Where are the electrons of Y²⁵⁺?

Y²⁵⁺ (silicon-like yttrium) has 14 electrons and a fixed nucleus, with H = Σᵢ(−½∇ᵢ² − 39/rᵢ) + W (continuum, nonrelativistic, atomic units), where W sums 1/rᵢⱼ over 91 pairs. Let n count the electrons within R of the nucleus. Bound ⟨n⟩ in an exact ground state, of energy E, for R = 0.055, 0.18, 0.27 and 0.5 bohr.

Bounds are rounded outwards (lower ones down, upper ones up). The gap and percentages come from the printed numbers.

The Hartree–Fock determinant [Ne] 3s² 3p² ³P gives E ≤ −2913.0. So for any number t, a lower bound L on H + tn gives, in the ground state, t⟨n⟩ ≥ L − E ≥ L + 2913.0. Smearing the 14 electrons to Gaussians of width s lowers their repulsion, and their difference from a screening charge (charges q shaped like exp(−r²/a²)) has a positive Coulomb energy. Dropping that square gives Onsager's inequality W ≥ Σᵢu(rᵢ) − D, with u(r) = maxₛ[Σq erf(r/√(a² + s²))/r − 1/(√(2π)s)] and D = ΣΣqq′/√(π(a² + a′²)). That leaves independent electrons, whose lowest levels we add up. At t = 0, (q, a) = (1.8, 0.04), (6.7, 0.12), (5.4, 0.35) gives D ≤ 463.85 (the unrounded sum of self-energies near 32.3, 149, 33.2 and cross terms near 108, 31.1, 110). At a few radii, with one term for each Gaussian and the smeared electron's self-energy last, adding the terms as rounded:

r | best s | u(r) | screened charge 39 − ru
0.02 | 0.028 | 39 + 61 + 17 − 14 = 103 | 36.9
0.05 | 0.035 | 29.4 + 57.4 + 17.2 − 11.4 = 92.6 | 34.4
0.1 | 0.053 | 17.4 + 48.2 + 16.8 − 7.5 = 74.9 | 31.5
0.2 | 0.092 | 9.0 + 31.4 + 15.3 − 4.3 = 51.4 | 28.7
0.5 | 0.23 | 3.59 + 13.31 + 9.81 − 1.73 = 24.98 | 26.5
1 | 0.49 | 1.79 + 6.67 + 5.30 − 0.81 = 12.95 | 26.1

Lower bounds on the filled levels of −½∇² − 39/r + u are 1s² −663.94, 2s² −128.49, 2p⁶ −122.58, 3s² −48.68, 3p² −46.57, so E ≥ −2510.84 − 463.85 ≥ −2974.7. That gap, 61.7 or 2.1% of the upper bound's size, gets divided by t, so t can't be small, while a large t distorts the atom.

The term tn is a barrier of radius R for t > 0, which bounds the count from below, and a well for t < 0, which bounds it from above. The screening is refitted each time. The table has the best t tried from a round series, and, if that gives information, a smaller and a larger one.

R | t | L | count
0.055 | 150 | −2685.2 | ≥ 1.5
0.055 | 300 | −2423.2 | ≥ 1.6
0.055 | 700 | −1917.2 | ≥ 1.4
0.055 | −150 | −3294.9 | ≤ 2.6
0.055 | −300 | −3654.0 | ≤ 2.5
0.055 | −700 | −4929.0 | ≤ 2.9
0.18 | 30 | −2741.0 | ≥ 5.7
0.18 | 70 | −2470.3 | ≥ 6.3
0.18 | 150 | −2117.4 | ≥ 5.3
0.18 | −30 | −3226.0 | ≤ 10.5
0.18 | −70 | −3583.1 | ≤ 9.6
0.18 | −150 | −4438.3 | ≤ 10.2
0.27 | 30 | −2676.4 | ≥ 7.8
0.27 | 70 | −2302.6 | ≥ 8.7
0.27 | 150 | −1869.6 | ≥ 6.9
0.27 | −20 | −3181.9 | ≤ 13.5
0.27 | −50 | −3541.5 | ≤ 12.6
0.27 | −100 | −4185.0 | ≤ 12.8
0.5 | 20 | −2724.2 | ≥ 9.4
0.5 | 50 | −2395.9 | ≥ 10.3
0.5 | 100 | −1887.6 | ≥ 10.2
0.5 | −700 | −12731.4 | ≤ 14.1 (no information)

For the barrier of height 70 and radius 0.27, (q, a) = (1.9, 0.042), (5.5, 0.13), (6.4, 0.39) gives D ≤ 386.93 and, per electron, the lower bounds 1s² −605.43, 2s² −74.40, 2p⁶ −65.92, 3s² −41.13, 3p² −39.11, so H + tn ≥ −1915.66 − 386.93 ≥ −2302.6. Hence ⟨n⟩ ≥ (−2302.6 + 2913.0)/70 ≥ 8.7.

For the well of depth 50 and radius 0.27, (q, a) = (1.7, 0.039), (6.3, 0.12), (6, 0.22) gives D ≤ 544.29 and, per electron, the lower bounds 1s² −706.12, 2s² −169.46, 2p⁶ −164.26, 3d⁴ −65.10, so H + tn ≥ −2997.12 − 544.29 ≥ −3541.5. Hence ⟨n⟩ ≤ (−3541.5 + 2913.0)/(−50) ≤ 12.6.

Taking the best rows, and that the count lies between 0 and 14:

R | subshells with ⟨r⟩ < R | determinant's count | certified count | enclosed charge 39 − ⟨n⟩
0.055 | 1s | 2.0 | 1.6 to 2.5 | 36.5 to 37.4
0.18 | 1s 2s 2p | 8.0 | 6.3 to 9.6 | 29.4 to 32.7
0.27 | 1s 2s 2p | 10.1 | 8.7 to 12.6 | 26.4 to 30.3
0.5 | 1s 2s 2p 3s 3p | 13.0 | 10.3 to 14.0 | 25.0 to 28.7

The intervals span 45%, 41%, 39% and 28% of the determinant's counts. On average at most 3.7 electrons lie beyond 0.5 bohr.